Dicke model of 50 + 20 + 10 qubits

Qubits with Pauli matrices X, Y, Z form groups of N = 50, 20 and 10, and Σₛ sums over group s. They couple to an untruncated mode through q = a + a† and yₛ = ΣₛXᵢ/√Nₛ. In units of a's quantum,
H = a†a + 0.5Σ₁Zᵢ + Σ₂Zᵢ + 2Σ₃Zᵢ + 0.2qy₁ + 0.6qy₂ + 0.5qy₃.
Enclose the ground energy E over all spin sectors, and ⟨q²⟩.

Bounds are rounded outwards (lower ones down, upper ones up), and product states' energies are rounded up. Gaps come from the printed numbers.

With |A|² = A†A, a†a = |a − a†|²/4 + q²/4 − 1/2, so the commuting coordinates x = (q, y₁, y₂, y₃) have the potential xᵀKx/4, with K = [1, 0.4, 1.2, 1; 0.4, 0, 0, 0; 1.2, 0, 0, 0; 1, 0, 0, 0]. The qubits' splittings are Δ = 1, 2, 4. If each group were an oscillator (Holstein–Primakoff), the squared frequencies would be the eigenvalues of diag(1, 1, 2, 4)(K + diag(0, 1, 2, 4)), so z⁴ − 22z³ + 97.96z² − 75.84z − 8.32 = 0 and z ≈ −0.0972, 1.12, 4.72, 16.3. A negative root means that ⟨X⟩ = 0 is unstable at large N, so there is no estimate. A product state with ⟨X⟩ = 0.255, 0.53, 0.345, and each mode in its best Gaussian state, gives E ≤ −65.326. Ritz's method on 4459 permutation-symmetric states about it gives E ≤ −65.539, a gain of C ≈ 0.213.

From below, subtract |A|²/4 for one operator A on each mode and each qubit, as if the ground state were a Gaussian in x.
For a: A = (a − a†) + 0.519q + 0.33y₁ + 0.595y₂ + 0.241y₃. Its commutator leaves (0.519 − 1)/2 = −0.2405.
For a qubit of group 1: A = −icY + 1.018(X − y₁/√50) + (0.315q + 0.957y₁ − 0.076y₂ − 0.017y₃)/√50. Its own X has the weight 1.018 + (0.957 − 1.018)/50 = 1.01678, so c = 1/1.01678 ≈ 0.98350 makes the commutator supply 0.5Z. In the sum over the group, Σ(X − y/√N)² = N − y² and its cross terms cancel, so the group costs 50(c² + 1.018²)/4 ≤ 25.045.
For a qubit of group 2: A = −icY + 1.538(X − y₂/√20) + (0.662q − 0.089y₁ + 1.415y₂ − 0.03y₃)/√20. Its own X has the weight 1.538 + (1.415 − 1.538)/20 = 1.53185, so c = 2/1.53185 ≈ 1.3056, and the cost is 20(c² + 1.538²)/4 ≤ 20.351.
For a qubit of group 3: A = −icY + 2.066(X − y₃/√10) + (0.439q − 0.032y₁ − 0.05y₂ + 2.051y₃)/√10. Its own X has the weight 2.066 + (2.051 − 2.066)/10 = 2.0645, so c = 4/2.0645 ≈ 1.9375, and the cost is 10(c² + 2.066²)/4 ≤ 20.056.
Let W's rows be the linear forms in x that end each A. What is left of K is
K + diag(0, 1.018², 1.538², 2.066²) − WᵀW = [0.000449, 0.000241, 0.000355, −0.000253; 0.000241, 0.00263, 0.000717, −0.000299; 0.000355, 0.000717, 0.000918, 0.000313; −0.000253, −0.000299, 0.000313, 0.002485].
That is positive semidefinite, with the nonzero pivots 4.5e-4, 0.0025, 5.3e-4, 0.0018, so E ≥ −0.2405 − 25.045 − 20.351 − 20.056 = −65.6925.

With more digits, and with parts of W left out:
restriction | lower bound | gap/C | time
no x in the mode's A (adiabatic) | −65.827 | 1.4 | 10 ms
W diagonal | −68.507 | 14 | 10 ms
no q in the qubits' A | −66.267 | 3.4 | 10 ms
no y in the mode's A | −65.815 | 1.3 | 10 ms
no restriction | −65.685 | 0.69 | 10 ms

Re-optimized squares give H + 0.05q² ≥ −65.241 and H − 0.01q² ≥ −65.948. Subtracting E ≤ −65.539 and dividing shows 5.96 ≤ ⟨q²⟩ ≤ 40.9 in the ground state, where a's vacuum has 1.

With one thing changed, and C taken afresh in each row:
change | product state's ⟨X⟩ | its energy | oscillator estimate | E | gap/C
mode–qubit couplings × 0.25 | 0, 0, 0 | −65.0000000 | −65.0121358 | [−65.0121354, −65.0121314] | 3.3e-4
× 0.5 | 0, 0, 0 | −65.000000 | −65.052238 | [−65.052185, −65.052141] | 8.4e-4
× 0.75 | 0, 0, 0 | −65.00000 | −65.13901 | [−65.13843, −65.13791] | 0.0038
× 1.5 | 0.789, 0.95, 0.874 | −88.632 | unstable | [−88.891, −88.673] | 5.3
× 2 | 0.927, 0.986, 0.961 | −138.195 | unstable | [−138.376, −138.210] | 11
each N × 4 | 0.255, 0.53, 0.345 | −261.305 | unstable | [−261.670, −261.507] | 0.81
each N × 20 | 0.255, 0.53, 0.345 | −1306.526 | unstable | [−1306.892, −1306.725] | 0.84